Lehmann's and Ritz's bounds from two functions for a hindered plane rotor

(a) A plane rotor has H = −d²/dθ² + V with V = −(1/20) cos θ − (1/20) cos 3θ, on 2π-periodic functions and in units of its rotational constant. E₀ < E₁ < … are its levels among states even in θ. Enclose E₀ and E₁ with 2 × 2 matrices.
(b) As in (a), with V = −(1/5) cos θ − (1/20) cos 3θ.
(c) As in (a), with V = −cos θ − (1/20) cos 3θ.

Bounds, including those on roots, are rounded outwards (lower ones down, upper ones up). Percentage gaps come from the rounded numbers as printed.

(a) With c = cos θ ∈ [−1, 1], V = c/10 − c³/5.

Without V, level n is n². Since
  V + 1/8 = −c³/5 + c/10 + 1/8 = (1 − c)[(1/5)(c + 1/2)² + 1/20] + 1/40 ≥ 0
min–max gives E₂ ≥ 4 − 1/8 = 31/8.

Put K = H − 31/8, and take χ₁ = 1 and χ₂ = c. Then Kχ₁ = −c³/5 + c/10 − 31/8 and Kχ₂ = −c⁴/5 + c²/10 − 23c/8. Averaging over the normalized measure, ⟨cⁿ⁺²⟩/⟨cⁿ⟩ = (n + 1)/(n + 2) and odd moments vanish, so ⟨c²⟩ = 1/2, ⟨c⁴⟩ = 3/8, ⟨c⁶⟩ = 5/16 and ⟨c⁸⟩ = 35/128. Then
  A₁₁ = (χ₁, Kχ₁) = ⟨−c³/5 + c/10 − 31/8⟩ = −31/8
  A₁₂ = (χ₁, Kχ₂) = ⟨−c⁴/5 + c²/10 − 23c/8⟩ = −3/40 + 1/20 = −1/40
  A₂₂ = (χ₂, Kχ₂) = ⟨−c⁵/5 + c³/10 − 23c²/8⟩ = −23/16
  B₁₁ = (Kχ₁, Kχ₁) = ⟨c⁶/25 − c⁴/25 + 31c³/20 + c²/100 − 31c/40 + 961/64⟩ = 1/80 − 3/200 + 1/200 + 961/64 = 24029/1600
  B₁₂ = (Kχ₁, Kχ₂) = ⟨c⁷/25 − c⁵/25 + 27c⁴/20 + c³/100 − 27c²/40 + 713c/64⟩ = 81/160 − 27/80 = 27/160
  B₂₂ = (Kχ₂, Kχ₂) = ⟨c⁸/25 − c⁶/25 + 23c⁵/20 + c⁴/100 − 23c³/40 + 529c²/64⟩ = 7/640 − 1/80 + 3/800 + 529/128 = 827/200
and the overlaps are S = [[1, 0], [0, 1/2]]. A is negative definite, with determinant 17823/3200.

Write E = 31/8 − s. Ritz's det(A + sS) = 0 is 1600s² − 10800s + 17823 = 0, with roots of at least 3.87624 and 2.87375. Lehmann's det(B + sA) = 0 is 3564600s² − 24066075s + 39725741 = 0, with roots of at most 3.87658 and 2.87484. The latter is Ritz's method for 1/K on the vectors Kχ, and gives lower bounds on E₀ and E₁, since K has no third negative level.

So −0.00158 ≤ E₀ ≤ −0.00124 and 1.00016 ≤ E₁ ≤ 1.00125, gaps of 0.034% and 0.11% of the numerical spacing. The uncertified numerical values are −0.001388 and 1.000374.

(b) With c = cos θ ∈ [−1, 1], V = −c³/5 − c/20.

Without V, level n is n². Since
  V + 1/4 = −c³/5 − c/20 + 1/4 = (1 − c)[(1/5)(c + 1/2)² + 1/5] ≥ 0
min–max gives E₂ ≥ 4 − 1/4 = 15/4.

Put K = H − 15/4, and take χ₁ = 1 and χ₂ = c. Then Kχ₁ = −c³/5 − c/20 − 15/4 and Kχ₂ = −c⁴/5 − c²/20 − 11c/4. Averaging over the normalized measure, ⟨cⁿ⁺²⟩/⟨cⁿ⟩ = (n + 1)/(n + 2) and odd moments vanish, so ⟨c²⟩ = 1/2, ⟨c⁴⟩ = 3/8, ⟨c⁶⟩ = 5/16 and ⟨c⁸⟩ = 35/128. Then
  A₁₁ = (χ₁, Kχ₁) = ⟨−c³/5 − c/20 − 15/4⟩ = −15/4
  A₁₂ = (χ₁, Kχ₂) = ⟨−c⁴/5 − c²/20 − 11c/4⟩ = −3/40 − 1/40 = −1/10
  A₂₂ = (χ₂, Kχ₂) = ⟨−c⁵/5 − c³/20 − 11c²/4⟩ = −11/8
  B₁₁ = (Kχ₁, Kχ₁) = ⟨c⁶/25 + c⁴/50 + 3c³/2 + c²/400 + 3c/8 + 225/16⟩ = 1/80 + 3/400 + 1/800 + 225/16 = 11267/800
  B₁₂ = (Kχ₁, Kχ₂) = ⟨c⁷/25 + c⁵/50 + 13c⁴/10 + c³/400 + 13c²/40 + 165c/16⟩ = 39/80 + 13/80 = 13/20
  B₂₂ = (Kχ₂, Kχ₂) = ⟨c⁸/25 + c⁶/50 + 11c⁵/10 + c⁴/400 + 11c³/40 + 121c²/16⟩ = 7/640 + 1/160 + 3/3200 + 121/32 = 6079/1600
and the overlaps are S = [[1, 0], [0, 1/2]]. A is negative definite, with determinant 4117/800.

Write E = 15/4 − s. Ritz's det(A + sS) = 0 is 400s² − 2600s + 4117 = 0, with roots of at least 3.76961 and 2.73038. Lehmann's det(B + sA) = 0 is 6587200s² − 42858000s + 67951293 = 0, with roots of at most 3.77003 and 2.73624.

So −0.02003 ≤ E₀ ≤ −0.01961 and 1.01376 ≤ E₁ ≤ 1.01962, gaps of 0.041% and 0.57% of the numerical spacing. The uncertified numerical values are −0.019829 and 1.014440.

(c) With c = cos θ ∈ [−1, 1], V = −c³/5 − 17c/20.

Without V, level n is n². Since
  V + 21/20 = −c³/5 − 17c/20 + 21/20 = (1 − c)[(1/5)(c + 1/2)² + 1] ≥ 0
min–max gives E₂ ≥ 4 − 21/20 = 59/20 > 23/8.

Put K = H − 23/8, and take χ₁ = 1 and χ₂ = c. Then Kχ₁ = −c³/5 − 17c/20 − 23/8 and Kχ₂ = −c⁴/5 − 17c²/20 − 15c/8. Averaging over the normalized measure, ⟨cⁿ⁺²⟩/⟨cⁿ⟩ = (n + 1)/(n + 2) and odd moments vanish, so ⟨c²⟩ = 1/2, ⟨c⁴⟩ = 3/8, ⟨c⁶⟩ = 5/16 and ⟨c⁸⟩ = 35/128. Then
  A₁₁ = (χ₁, Kχ₁) = ⟨−c³/5 − 17c/20 − 23/8⟩ = −23/8
  A₁₂ = (χ₁, Kχ₂) = ⟨−c⁴/5 − 17c²/20 − 15c/8⟩ = −3/40 − 17/40 = −1/2
  A₂₂ = (χ₂, Kχ₂) = ⟨−c⁵/5 − 17c³/20 − 15c²/8⟩ = −15/16
  B₁₁ = (Kχ₁, Kχ₁) = ⟨c⁶/25 + 17c⁴/50 + 23c³/20 + 289c²/400 + 391c/80 + 529/64⟩ = 1/80 + 51/400 + 289/800 + 529/64 = 14027/1600
  B₁₂ = (Kχ₁, Kχ₂) = ⟨c⁷/25 + 17c⁵/50 + 19c⁴/20 + 289c³/400 + 323c²/80 + 345c/64⟩ = 57/160 + 323/160 = 19/8
  B₂₂ = (Kχ₂, Kχ₂) = ⟨c⁸/25 + 17c⁶/50 + 3c⁵/4 + 289c⁴/400 + 51c³/16 + 225c²/64⟩ = 7/640 + 17/160 + 867/3200 + 225/128 = 6867/3200
and the overlaps are S = [[1, 0], [0, 1/2]]. A is negative definite, with determinant 313/128.

Write E = 23/8 − s. Ritz's det(A + sS) = 0 is 64s² − 304s + 313 = 0, with roots of at least 3.241 and 1.5089. Lehmann's det(B + sA) = 0 is 12520000s² − 61509200s + 67443409 = 0, with roots of at most 3.261 and 1.652.

So −0.3860 ≤ E₀ ≤ −0.3660 and 1.2230 ≤ E₁ ≤ 1.3661, gaps of 1.2% and 8.6% of the numerical spacing. The uncertified numerical values are −0.38011 and 1.28630.